Stark shift of bromoacetyl bromide at 1 kV/cm

Treat bromoacetyl bromide (SMILES O=C(Br)CBr), with the dihedral O–C–C–Br near 105°, as a rigid rotor with principal axes a, b and c, ignoring nuclear spin and any torsion or inversion (whose tunnelling can average away a component of a real dipole). Its calculated dipole (B3LYP/def2-SVPD) is 1.1 D along the a axis, 0.13 D along the b axis and 1.93 D along the c axis. With no angular momentum about the field, a state is a function of the field's direction n = (x, y, z) in the frame (a, b, c). In GHz, with its rounded rotational constants, a coupling of 0.5034 per D·kV/cm and L = −i n×∇ on the unit sphere,

H = 3.65 L_x² + 0.854 L_y² + 0.729 L_z² − 0.554x − 0.065y − 0.972z.

Bound its lowest eigenvalue E, and how well 1 kV/cm orients the dipole. All claims are about this model, not about experiment.

Bounds, including derived ones and any figure marked "at least", are rounded outwards (lower ones down, upper ones up), and the field term's minimum is rounded down. Gaps and percentages come from the printed bounds.

The field term alone gives E ≥ −1.12069. To use the kinetic energy, take Barta's bound E ≥ min Hψ/ψ with ψ = exp(k·n). The linear part of this local energy is (1.583k_x − 0.554)x + (4.379k_y − 0.065)y + (4.504k_z − 0.972)z, and the rest is −3.65(n×k)_x² − 0.854(n×k)_y² − 0.729(n×k)_z². Cancelling the linear part, with k ≈ (0.35, 0.0148, 0.216), proves E ≥ −0.261. The better choice k = (0.28, 0.0134, 0.196) has

Hψ/ψ ≈ −0.11076x − 0.00632y − 0.08922z − 0.03294x² + 0.00547xy + 0.09374xz − 0.19737y² + 0.01917yz − 0.06761z².

Add 0.1982(x² + y² + z² − 1), which is zero, and complete the squares:

0.1653(x + 0.01655y + 0.2836z − 0.3351)² + 0.0007827(y + 11.26z − 2.867)² + 0.01812(z − 0.2009)² − 0.22392.

Done in exact fractions, this gives E ≥ −0.2240.

From above, k = (0.33, 0.015, 0.21) has |⟨n⟩| = coth 2|k| − 1/(2|k|) = 0.2508834, with |k| = 0.3914397, and energy (0.2508834/0.3914397)(0.7915·0.33² + 2.1895·0.015² + 2.252·0.21² − 0.554·0.33 − 0.065·0.015 − 0.972·0.21). Hence E ≤ −0.12941.

For a convergent ladder, keep the spherical harmonics up to J, and within the rest replace the field term by its minimum, about −1.12069. That lowers H and leaves only shell J + 1 coupled; higher shells lie above 0.729(J + 2)(J + 3) − 1.12069. At J = 0 the coupled levels solve E = −0.554²/[3(0.462 − E)] − 0.065²/[3(3.258 − E)] − 0.972²/[3(3.383 − E)], and the bound is the least of all these.

J | lower | Ritz (upper) | gap/|E| | time
0 | −0.24 | 0 | 185% | 4 ms
1 | −0.1302 | −0.1280 | 1.7% | 5 ms
2 | −0.1298952 | −0.1298902 | 0.0038% | 6 ms
3 | −0.12989481 | −0.12989480 | 7.7×10⁻⁶% | 6 ms

So the exponentials miss E by 72% from below and 0.37% from above, and the ladder passes them at J = 1 and J = 2. Second-order perturbation theory, −(0.554²/1.583 + 0.065²/4.379 + 0.972²/4.504)/3 = −0.13487, is too low by at least 0.0049. Harmonic libration about the field, with quanta 1.383 and 2.565, gives half their sum less 1.12069, or 0.8533, too high by at least 0.98. Taken alone, the dipole along a gives [−0.062812, −0.062811], the dipole along b gives [−0.00032160, −0.00032159] and the dipole along c gives [−0.069230, −0.069229]; their sum is too low by at least 0.0024.

E is concave in the field, and its slope against the relative field is −√(0.554² + 0.065² + 0.972²)⟨cos⟩, for the angle between dipole and field. At 0.99 and 1.01 kV/cm it is at least −0.127399 and −0.132413, against at most −0.129894 midway. So (−0.127399 + 0.129894)/0.01 ≤ √(0.554² + 0.065² + 0.972²)⟨cos⟩ ≤ (−0.129894 + 0.132413)/0.01, and for bromoacetyl bromide ⟨cos⟩ lies in [0.2226, 0.2248]. The last Ritz state has ⟨n⟩ = (0.212, 0.009, 0.136), uncertified, for a dipole along (0.494, 0.058, 0.867). The next eigenvalue of this H, 1.583 above E without a field, lies in [1.586149, 1.586150] by the last row's matrices, which is 1.71604 to 1.71605 above it.

Gaps and ratios use the printed bounds unless stated. Intermediate decimals and uncertified values are each rounded from full precision, but the libration estimate uses the printed ones. The comparisons with E use the table's best bounds, which are tighter than the worked exponentials'.